Ground-state conditions that use the Hamiltonian: one C=N bond and two lone pairs of guanidine with its C–N3 bond stretched to 2.75 Å

Guanidine (CH₅N₃, SMILES NC(N)=N, with its heavy atoms numbered from the left), with its C–N3 bond stretched from 1.38 to 2.75 Å. Bond lengths in Å: C–N4 1.27. We keep 8 electrons in 6 delocalized RHF/cc-pVDZ orbitals, named by their main parts, and freeze the other 24. Filled in the mean field: 1 = σ(C–N4), 2 = sp(N1) + π(C–N4), 3 = sp(N4), 4 = sp(N1) − π(C–N4). Empty: 5 = π*(C–N4), 6 = σ*(C–N4).

H = Σ h_pq E_pq + ½ Σ (pq|rs)(E_pq E_rs − δ_qr E_ps), where E_pq = a_p†a_q + b_p†b_q, and a and b annihilate up and down electrons. Our bounds are for this finite model, defined by these rounded integrals, with h_pq = h_qp, (pq|rs) = (qp|rs) = (rs|pq) and all others zero. Repulsion integrals under 15 were replaced by their mean field. All energies are in millihartree.
h11 = −4536, h22 = −2985, h33 = −3638, h44 = −3201, h55 = −3076, h66 = −3100, h13 = 82, h16 = 295, h23 = −60, h24 = 454, h25 = −1, h34 = −18, h36 = 49, h45 = −328
(11|11) = 794, (11|22) = 372, (11|33) = 556, (11|44) = 474, (11|55) = 531, (11|66) = 719, (22|22) = 464, (22|33) = 298, (22|44) = 398, (22|55) = 396, (22|66) = 384, (33|33) = 665, (33|44) = 425, (33|55) = 439, (33|66) = 541, (44|44) = 436, (44|55) = 423, (44|66) = 462, (55|55) = 520, (55|66) = 544, (66|66) = 713
(12|12) = 28, (13|13) = 72, (14|14) = 57, (15|15) = 30, (16|16) = 144, (24|24) = 148, (25|25) = 74, (34|34) = 26, (35|35) = 28, (36|36) = 50, (45|45) = 106, (46|46) = 21, (56|56) = 41
(11|13) = −57, (11|16) = −61, (11|23) = 15, (11|24) = −147, (11|25) = 26, (11|36) = −33, (11|45) = 66, (22|13) = −35, (22|16) = 20, (22|24) = 79, (22|36) = −29, (22|45) = −57, (33|13) = 44, (33|16) = −92, (33|23) = 30, (33|24) = −128, (33|25) = −33, (33|36) = 41, (33|45) = 129, (44|16) = −45, (44|24) = −22, (44|25) = −33, (44|45) = 38, (55|13) = −31, (55|24) = −74, (55|25) = 47, (55|36) = −28, (66|13) = −59, (66|16) = −42, (66|24) = −126, (66|25) = 35, (66|36) = −24, (66|45) = 53
(12|14) = −38, (12|35) = −16, (12|56) = 30, (13|16) = −34, (13|25) = −25, (13|45) = 33, (14|35) = 25, (14|56) = −40, (15|26) = 17, (15|34) = 15, (15|46) = −22, (16|24) = 32, (16|25) = 60, (16|36) = −44, (16|45) = −85, (23|24) = −18, (23|45) = 15, (24|25) = −33, (24|45) = −81, (25|36) = −29, (25|45) = −42, (34|35) = 21, (35|56) = −16, (36|45) = 37

We want to raise a lower bound on the energy E of the lowest singlet by using that it is an eigenstate, and not just any state. The variational 2-RDM (two-electron reduced density matrix) lower bound, or bootstrap, is a semidefinite program. Its unknowns are the one- and two-body moments (expectation values), and it minimizes ⟨H⟩ under conditions that the true state meets. The moments that it finds, the minimizer, need not be those of any state. They can be taken real, and averaged over spin rotations. They obey the sum rules ⟨N⟩ = 8, ⟨E_pq N⟩ = 8⟨E_pq⟩ and ⟨S²⟩ = 0, with ⟨b_p†a_q S₊⟩ = 0 since S₊ = Σ a_p†b_p annihilates a singlet. The usual conditions are ⟨O†O⟩ ≥ 0 for every O that removes two electrons (the P condition), adds two (Q) or moves one (G), and each splits into a singlet and a triplet block by the spin of O. We first tried the removal, attachment and spin-flip conditions below on top of P, Q and G, with thresholds just under the exact ones, but together they closed under 1% of the gap. So, to give them more to do, we start with P and G alone. At each step we try further conditions, going on to larger ones, up to a limit, if none gains much. We shortlist them by their results, and from that list keep the cheapest that gains at least three quarters as much as the best.

For orbital 1, say, α1 = a1†a1, β1 = b1†b1, α1′ = 1 − α1, n1 = E11, m1 = 2 − n1, S1 is its spin, and z1, s1 and d1 project on zero, single and double occupation. A configuration lists the number of electrons in each orbital. The upper bound comes from a trial state, here the lowest singlet eigenvector, at −16982.249. Its main configurations, with their weights rounded down, are 222200 96.2%, 222020 1.4%, 212120 0.54%, 122111 0.44%, 202220 0.32%, 022202 0.20%. Numbers are computed in floating point unless they are called proved. Proved bounds are rounded outwards. Unproved energies and gains can be off by 1 in their last digit, as we round them so that they add up. Working uses the printed numbers, an expectation value given without working uses the unrounded moments, and a 0 may be a small number rounded.

Erdahl's T1 condition is ⟨O†O + OO†⟩ ≥ 0 for any sum O of products of three annihilators. The three-body terms cancel.
If O takes the state into sectors whose energies are all at least E + Δ, then ⟨O†[H, O]⟩ ≥ Δ⟨O†O⟩. With O a combination of single annihilators (removal) or creators (attachment), this is a matrix condition on the two-body moments, as in the extended Koopmans theorem. For spin flips, O is a combination of the a_p†b_q, and we add the same inequality for O†, which cancels the three-body terms.

We need proved thresholds Δ. The trial state proves E ≤ −16982.249, and P, Q, G and all of T1 prove these bounds on the neighbouring sectors, all rounded outwards.
Removing an electron gives a doublet, at least −16593.000. So removal energies are at least −16593.000 − (−16982.249) ≥ 389.
Adding an electron gives a doublet, at least −16692.497. So attachment energies are at least −16692.497 − (−16982.249) ≥ 289.
Flipping a spin gives a triplet, at least −16735.459. So spin-flip energies are at least −16735.459 − (−16982.249) ≥ 246.

Step 1. P and G give −16991.391, which leaves a gap of 9.142. We show a few of the moments, rounded, in units of 10⁻⁴. We mostly pick ones that differ a lot from the trial state's, or that a test below depends on.
moment | meaning | trial state | minimizer
m3 | holes in sp(N4) | 51 | 121
n5 | electrons in π*(C–N4) | 580 | 819
z3 | sp(N4) empty | 10 | −27
S2·S3 | spin correlation of orbital 2 and sp(N4) | 0 | −66
E43² | a pair from sp(N4) to orbital 4 | 60 | −123
E52² | a pair from orbital 2 to π*(C–N4) | −1117 | −1841
E53² | a pair from sp(N4) to π*(C–N4) | −459 | −904
Against the trial state, the minimizer changes the terms of H that move no electrons by +14.76. Among the others, it saves most on moving a pair from orbital 2 to π*(C–N4) (−5.36), then a pair from orbital 4 to π*(C–N4) (−4.82), then a pair from σ(C–N4) to σ*(C–N4) (−4.76).
With K = n5 + n6 electrons excited, ⟨K(K − 1)⟩/⟨K⟩ would be 1 for double excitations alone. It is 1.00 in the trial state and 1.25 in the minimizer, whose excitations come in larger bunches.

The largest Δ at which each condition holds in the trial state is 413 for removal, 293 for attachment and 250 for spin flips, and in the minimizer 420, 301 and 27. That leaves out the eigenvectors of the right-hand side's matrix with eigenvalues under 0.0001.

At each step we search separately for broken removal, attachment and spin-flip inequalities, and reserve up to two numbered tests for them in this step, and up to one in each later step, even if other kinds of test promise more. To find the other numbered tests, we scan thousands of simple inequalities at the minimizer, and pick a few that it breaks, favouring short ones with a large estimated gain. For contrast, we sometimes add one that it meets.

(1) This tests the energy of flipping a spin in σ(C–N4) and sp(N4), with O = a1†b3 + a3†b1 + 3 a3†b3. We write out the commutator's largest terms, with the moments as plain numbers, and add the others last.
⟨[O†, [H, O]]⟩ = ⟨−115 E63E54 + 110 E52E63 + 585 m3 − 585 m1 + 1755 E31 + 38 E61² − 38 E63² + …⟩ = −115(−0.0754) + 110(0.0684) + 585(0.0121) − 585(0.0116) + 1755(0.0036) + 38(−0.1246) − 38(−0.0984) + (−0.59) ≈ 21.22
⟨O†O + OO†⟩ = ⟨m1 + 10 m3 − 18 z3 − m1m3 + (4/3) S1·S3 − 6 E31 + 12 m3E31 − 2 E31²⟩ = 0.1558
With Δ = 246, ⟨[O†, [H, O]]⟩ − Δ⟨O†O + OO†⟩ = 21.22 − 246(0.1558) ≈ −17.11, which is impossible. The trial state gives 15.76. Mixing in 17.11/32.87 ≈ 52% of the trial state would repair it, so alone it can close at most that much of the gap.

(2) This tests the amplitude for moving a pair from orbital 4 to π*(C–N4) with the Q operators u = a3†b3†, v = a4†b4† and w = a5†b5†.
⟨u†u⟩ = ⟨α3′β3′⟩ = ⟨z3⟩ = −27, which is already impossible
⟨v†v⟩ = ⟨α4′β4′⟩ = ⟨z4⟩ = 204
⟨w†w⟩ = ⟨α5′β5′⟩ = ⟨1 − n5 + d5⟩ = 10000 − 819 + 363 = 9544
⟨u†v⟩ = ⟨a4†b4†b3a3⟩ = ⟨½ E43²⟩ = ½(−123) = −61.5
⟨u†w⟩ = ⟨a5†b5†b3a3⟩ = ⟨½ E53²⟩ = ½(−904) = −452
⟨v†w⟩ = ⟨a5†b5†b4a4⟩ = ⟨½ E54²⟩ = ½(−2797) = −1398.5
For O = 7u + 6v + w, ⟨O†O⟩ = 49(−27) + 36(204) + 9544 + 84(−61.5) + 14(−452) + 12(−1398.5) = −12711, which is impossible. The trial state gives 580.

We can ask that a few orbitals have a positive reduced density matrix, with only the electron numbers and spins that the other orbitals can complete. Its higher moments are new unknowns, shared with any other condition on those orbitals.
A condition's cost is its number of Lagrange multipliers: one for an equation or inequality, and r(r + 1)/2 for each spin block with r rows, which makes 2034 for P, Q and G. Its least eigenvalue is that of its matrix at the current minimizer, in the moments' units, with a row for each distinct product of operators. Its gain is the rise in the bound when we add it and solve again. A density matrix has a row for each allowed state. Higher moments are chosen to make the least eigenvalue as large as possible, even where kept conditions share them.
To search for good orbitals for a type of condition, we estimate the gains of many choices, solve with up to three of the most promising, and list the best. Other candidates may just take the orbitals of a numbered test. In all we solve with 10 conditions, and list 8.
condition | cost | least eigenvalue | gain
(2) alone | 1 | – | 0.688
(1) alone | 1 | – | 0.103
density matrix of {3,6} | 15 | −13 | 0.390
attachment energies ≥ 289 | 21 | – | 0.000
removal energies ≥ 389 | 21 | – | 0.000
triplet Q | 120 | −38 | 1.424
singlet Q | 231 | −323 | 6.465
spin-flip energies ≥ 246 | 666 | – | 1.133
We keep singlet Q, and the gap falls to 2.677.

Step 2.
moment | meaning | trial state | minimizer
z1 | σ(C–N4) empty | 22 | 35
m1n5 | holes in σ(C–N4) times electrons in π*(C–N4) | 76 | 116
m1n6 | holes in σ(C–N4) times electrons in σ*(C–N4) | 162 | 201
n5n6 | electrons in π*(C–N4) times electrons in σ*(C–N4) | 99 | 151
E61² | a pair from σ(C–N4) to σ*(C–N4) | −915 | −1060
⟨K(K − 1)⟩/⟨K⟩ is 1.17, against 1.00 in the trial state.

(3) The spin of π*(C–N4) can couple to σ(C–N4) only while that holds one electron, and S1·S5 is −¾ in a singlet and ¼ in a triplet. So S1·S5 ≤ ¼ s1.
⟨¼ s1 − S1·S5⟩ = ¼(54) − 22 = −8.5, which is impossible. The trial state gives 2.1. So alone it can close at most 8.5/10.6 ≈ 80% of the gap.

(4) An odd number of electrons in σ(C–N4), sp(N4), orbital 4 and σ*(C–N4) leaves a net spin. With Y = m1 + m3 + m4 − n6 − 1 and T = S1 + S3 + S4 + S6, Y + 2Tz is odd, so its square is at least 1, and averaging over rotations gives 3Y² + 4T² ≥ 3.
⟨Y²⟩ = ⟨1 − m1 − m3 − m4 + 3 n6 + 2 z1 + 2 z3 + 2 z4 + 2 d6 + 2 m1m3 + 2 m1m4 − 2 m1n6 + 2 m3m4 − 2 m3n6 − 2 m4n6⟩ = 10000 − 125 − 64 − 434 + 3(172) + 2(35) + 2(18) + 2(154) + 2(46) + 2(23) + 2(66) − 2(201) + 2(12) − 2(87) − 2(87) = 9851
⟨T²⟩ = ⟨¾ s1 + ¾ s3 + ¾ s4 + ¾ s6 + 2 S1·S3 + 2 S1·S4 + 2 S1·S6 + 2 S3·S4 + 2 S3·S6 + 2 S4·S6⟩ = ¾(54) + ¾(28) + ¾(126) + ¾(80) + 2(−1) + 2(−20) + 2(−35) + 2(−4) + 2(−16) + 2(13) = 90
⟨3Y² + 4T² − 3⟩ = 3(9851) + 4(90) − 30000 = −87, which is impossible. The trial state gives 32. So alone it can close at most 87/119 ≈ 73% of the gap.

The stability condition is ⟨[O†, [H, O]]⟩ ≥ 0 for every combination O of the E_pq, which keeps N and S and so can't lower the energy.
We solve with 11 conditions, and list 9.
condition | cost | least eigenvalue | gain
(4) alone | 1 | – | 0.074
(3) alone | 1 | – | 0.152
removal energies ≥ 389 | 21 | – | 0.000
attachment energies ≥ 289 | 21 | – | 0.000
(3) for every choice of orbitals | 30 | – | 0.152
density matrix of {1,5,6} | 91 | −1.4 | 0.502
triplet Q | 120 | −8.6 | 0.743
spin-flip energies ≥ 246 | 666 | – | 0.000
stability condition | 666 | – | 0.000
The last addition has cut the gain of spin-flip energies ≥ 246 from 1.133 to 0.000. We keep triplet Q, and the gap falls to 1.934.

Step 3.
moment | meaning | trial state | minimizer
n5 | electrons in π*(C–N4) | 580 | 610
m1n6 | holes in σ(C–N4) times electrons in σ*(C–N4) | 162 | 188
n5n6 | electrons in π*(C–N4) times electrons in σ*(C–N4) | 99 | 143
E31² | a pair from σ(C–N4) to sp(N4) | 24 | 35
E61² | a pair from σ(C–N4) to σ*(C–N4) | −915 | −1006

(5) This tests the amplitude for moving an electron from σ(C–N4) to sp(N4) with the T1 operators u = a1b1a6, v = a1a3b6, w = b1a3a6 and x = a3b3a6, writing (u,v) for ⟨u†v + vu†⟩.
(u,u) = ⟨α1β1α6 + α1′β1′α6′⟩ = ⟨½ n6 + z1 − ½ m1n6⟩ = ½(167) + 29 − ½(188) = 18.5
(v,v) = ⟨α1α3β6 + α1′α3′β6′⟩ = ⟨½ n6 + ¼ m1m3 − ¼ m1n6 − ¼ m3n6 + ⅓ S1·S3 − ⅓ S1·S6 − ⅓ S3·S6⟩ = ½(167) + ¼(18) − ¼(188) − ¼(78) + ⅓(−2) − ⅓(−35) − ⅓(−17) ≈ 38
(w,w) = ⟨β1α3α6 + β1′α3′α6′⟩ = ⟨½ n6 + ¼ m1m3 − ¼ m1n6 − ¼ m3n6 − ⅓ S1·S3 − ⅓ S1·S6 + ⅓ S3·S6⟩ = ½(167) + ¼(18) − ¼(188) − ¼(78) − ⅓(−2) − ⅓(−35) + ⅓(−17) ≈ 28.2
(x,x) = ⟨α3β3α6 + α3′β3′α6′⟩ = ⟨½ n6 + z3 − ½ m3n6⟩ = ½(167) + 17 − ½(78) = 61.5
(u,v) = ⟨−a3†b6†b1a6⟩ = ⟨−⅙ E31n6 − ⅓ E61E36⟩ = −⅙(89) − ⅓(−100) = 18.5
(u,w) = ⟨a3†a1β1′ − a3†a1α6⟩ = ⟨½ E31m1 − ⅙ E31n6 + ⅙ E61E36⟩ = ½(18) − ⅙(89) + ⅙(−100) = −22.5
(u,x) = ⟨a3†b3†b1a1⟩ = ⟨½ E31²⟩ = ½(35) = 17.5
(v,w) = ⟨−a1†b6†b1a6⟩ = ⟨⅔ S1·S6⟩ = ⅔(−35) ≈ −23.3
(v,x) = ⟨a6†b3†b6a1⟩ = ⟨⅙ E31n6 + ⅓ E61E36⟩ = ⅙(89) + ⅓(−100) = −18.5
(w,x) = ⟨b3†b1α3′ − b3†b1α6⟩ = ⟨½ m3E31 − ⅓ E31n6 − ⅙ E61E36⟩ = ½(11) − ⅓(89) − ⅙(−100) = −7.5
For O = 3u − v + w − x, (O,O) = 9(18.5) + 38 + 28.2 + 61.5 − 6(18.5) + 6(−22.5) − 6(17.5) − 2(−23.3) + 2(−18.5) − 2(−7.5) ≈ −32, which is impossible. The trial state gives 23.

T2 is like T1, but for products of a creator followed by two annihilators. T2′ extends T2 by letting each of its two squares add its own single annihilators, on any of the same orbitals, to O. Braces limit O to some orbitals. Three sets in braces give the orbitals for each of O's three factors.
We solve with 25 conditions, and list 12.
condition | cost | least eigenvalue | gain
attachment energies ≥ 289 | 21 | – | 0.000
removal energies ≥ 389 | 21 | – | 0.000
T1 on {1,3,6} | 37 | −3.3 | 0.116
T2′ on {2,4} | 81 | −0.91 | 0.026
density matrix of {1,3,6} | 91 | −0.57 | 0.293
density matrix of {1,5,6} | 91 | −0.73 | 0.130
T1 on {1,3,5,6} | 220 | −4.9 | 0.182
T2 on {1,3,4}†{1,3}{5,6} | 378 | −3.7 | 0.156
spin-flip energies ≥ 246 | 666 | – | 0.000
T1 on {1,3,5}{1,4,5,6}{3,4,5,6} | 796 | −10 | 0.480
T2 on {1,2,3,4}†{6}{1,2,3,4,6} | 802 | −6.1 | 0.350
T1 on {1,3,4,5,6} | 875 | −11 | 0.490
We keep T1 on {1,3,5}{1,4,5,6}{3,4,5,6}, and the gap falls to 1.454.

Step 4.
moment | meaning | trial state | minimizer
n5 | electrons in π*(C–N4) | 580 | 603
z2 | orbital 2 empty | 32 | 40
z4 | orbital 4 empty | 144 | 153
n5n6 | electrons in π*(C–N4) times electrons in σ*(C–N4) | 99 | 130
E61² | a pair from σ(C–N4) to σ*(C–N4) | −915 | −992
Against the trial state, the minimizer changes the terms of H that move no electrons by +2.56. Among the others, it saves most on moving a pair from σ(C–N4) to σ*(C–N4) (−1.10), then a pair from orbital 2 to π*(C–N4) (−0.78), then a pair from sp(N4) to σ*(C–N4) (−0.57).

(6) This tests the amplitude for moving two electrons from sp(N4) and π*(C–N4) to orbital 2 and σ*(C–N4) with the T2 operators u = b2†a2a5, v = b4†a4a5, w = b6†a5a6 and x = b3†a2a6.
(u,u) = ⟨α2β2′α5 + α2′β2α5′⟩ = ⟨½ m2 − z2 + ⅔ S2·S5⟩ = 30
(v,v) = ⟨α4β4′α5 + α4′β4α5′⟩ = ⟨½ m4 − z4 + ⅔ S4·S5⟩ = 34
(w,w) = ⟨α5α6β6′ + α5′α6′β6⟩ = ⟨½ n6 − d6 + ⅔ S5·S6⟩ = 21
(x,x) = ⟨α2β3′α6 + α2′β3α6′⟩ = ⟨½ m2 − ¼ m2m3 − ¼ m2n6 + ¼ m3n6 + ⅓ S2·S3 + ⅓ S2·S6 + ⅓ S3·S6⟩ = 81
(u,v) = ⟨−a2†b4†b2a4⟩ = ⟨⅔ S2·S4⟩ = −30
(u,w) = ⟨a2†b6†b2a6⟩ = ⟨−⅔ S2·S6⟩ = −6
(u,x) = ⟨−a6†b2†b3a5⟩ = ⟨−⅓ E23E65 − ⅙ E63E25⟩ = −3
(v,w) = ⟨a4†b6†b4a6⟩ = ⟨−⅔ S4·S6⟩ = −9
(v,x) = 0
(w,x) = ⟨−a2†b6†b3a5⟩ = ⟨−⅙ E23E65 − ⅓ E63E25⟩ = 25
For O = 4u + 4v + 3w − x, (O,O) = 16(30) + 16(34) + 9(21) + 81 + 32(−30) + 24(−6) − 8(−3) + 24(−9) − 8(0) − 6(25) = −152, which is impossible. The trial state gives 53. So alone it can close at most 152/205 ≈ 74% of the gap.

(7) The spin of σ(C–N4) can't pair fully with orbital 4 and σ*(C–N4) at once. They have spin j ≤ 1, and its product with a spin ½ is at least −(j + 1)/2. So S1·(S4 + S6) ≥ −s1.
⟨s1 + S1·S4 + S1·S6⟩ = 65 + (−19) + (−37) = 9, so it holds. The trial state gives 15.1.

We solve with 7 conditions, and list 6.
condition | cost | least eigenvalue | gain
(6) alone | 1 | – | 0.070
attachment energies ≥ 289 | 21 | – | 0.000
removal energies ≥ 389 | 21 | – | 0.000
density matrix of {1,3,5,6} | 507 | −0.39 | 0.538
spin-flip energies ≥ 246 | 666 | – | 0.000
T1 on {1,3,4,5,6} | 875 | −0.36 | 0.010
We keep the density matrix of {1,3,5,6}, and the gap falls to 0.916.

Step 5.
moment | meaning | trial state | minimizer
d5 | π*(C–N4) doubly occupied | 238 | 250
n5 | electrons in π*(C–N4) | 580 | 597
n6 | electrons in σ*(C–N4) | 154 | 163
E61² | a pair from σ(C–N4) to σ*(C–N4) | −915 | −955
E61E54 | electrons from σ(C–N4) to σ*(C–N4) and from orbital 4 to π*(C–N4) | 1183 | 1232

Doublet or quartet limits O to that spin.
We solve with 13 conditions, and list 9.
condition | cost | least eigenvalue | gain
(6) alone | 1 | – | 0.000
removal energies ≥ 389 | 21 | – | 0.000
attachment energies ≥ 289 | 21 | – | 0.000
density matrix of {1,2,4} | 91 | −0.33 | 0.041
density matrix of {2,4,5,6} | 507 | −0.40 | 0.209
spin-flip energies ≥ 246 | 666 | – | 0.000
density matrices of {1,2,4,5} and {2,4,5,6} | 1014 | −0.40 | 0.265
all of T1 | 2695 | −9.0 | 0.418
quartet T2 on {1,2,3,4,5}†{1,3,4,5,6}{2,3,4,5,6} | 2850 | −9.5 | 0.467
We keep all of T1, and the gap falls to 0.498.

How much does the threshold matter? The least spin-flip energy, from the sectors' lowest eigenvalues, is 249.1. We impose the spin-flip condition with several thresholds, valid or not.
Δ | bound at the start | with our other additions
196 | −16990.537 | −16982.747
246 | −16990.258 | −16982.747
254 | −16989.906 | −16982.656
299 | −16949.495 | −16883.754
349 | over 100 above the trial state | over 100 above the trial state
From Δ = 299 on, a result lies above the trial state's −16982.249. So a threshold that is only guessed can give a false bound.

Our five additions cost 4349. Leaving out each addition in turn would lose 1.918, 0.147, 0.000, 0.260 and 0.418. So T1 on {1,3,5}{1,4,5,6}{3,4,5,6} could now be dropped. For comparison, P, Q and G leave 1.934 alone, or 0.021 with all of T2′.

For the conditions that we kept, the Lagrange multipliers write H as a constant plus terms with nonnegative expectation values (a sum-of-squares certificate, too long to print). Rounding them and the trial state, checking in exact arithmetic and rounding the result outwards proves −16982.748 ≤ E ≤ −16982.249.
Evaluating the certificate in the trial state shows where the remaining gap is, rounded so as to add up: 0.281 in G, 0.076 in singlet Q, 0.023 in triplet Q, 0.016 in the density matrix of {1,3,5,6} and 0.102 in all of T1. The other conditions have under 0.001 each.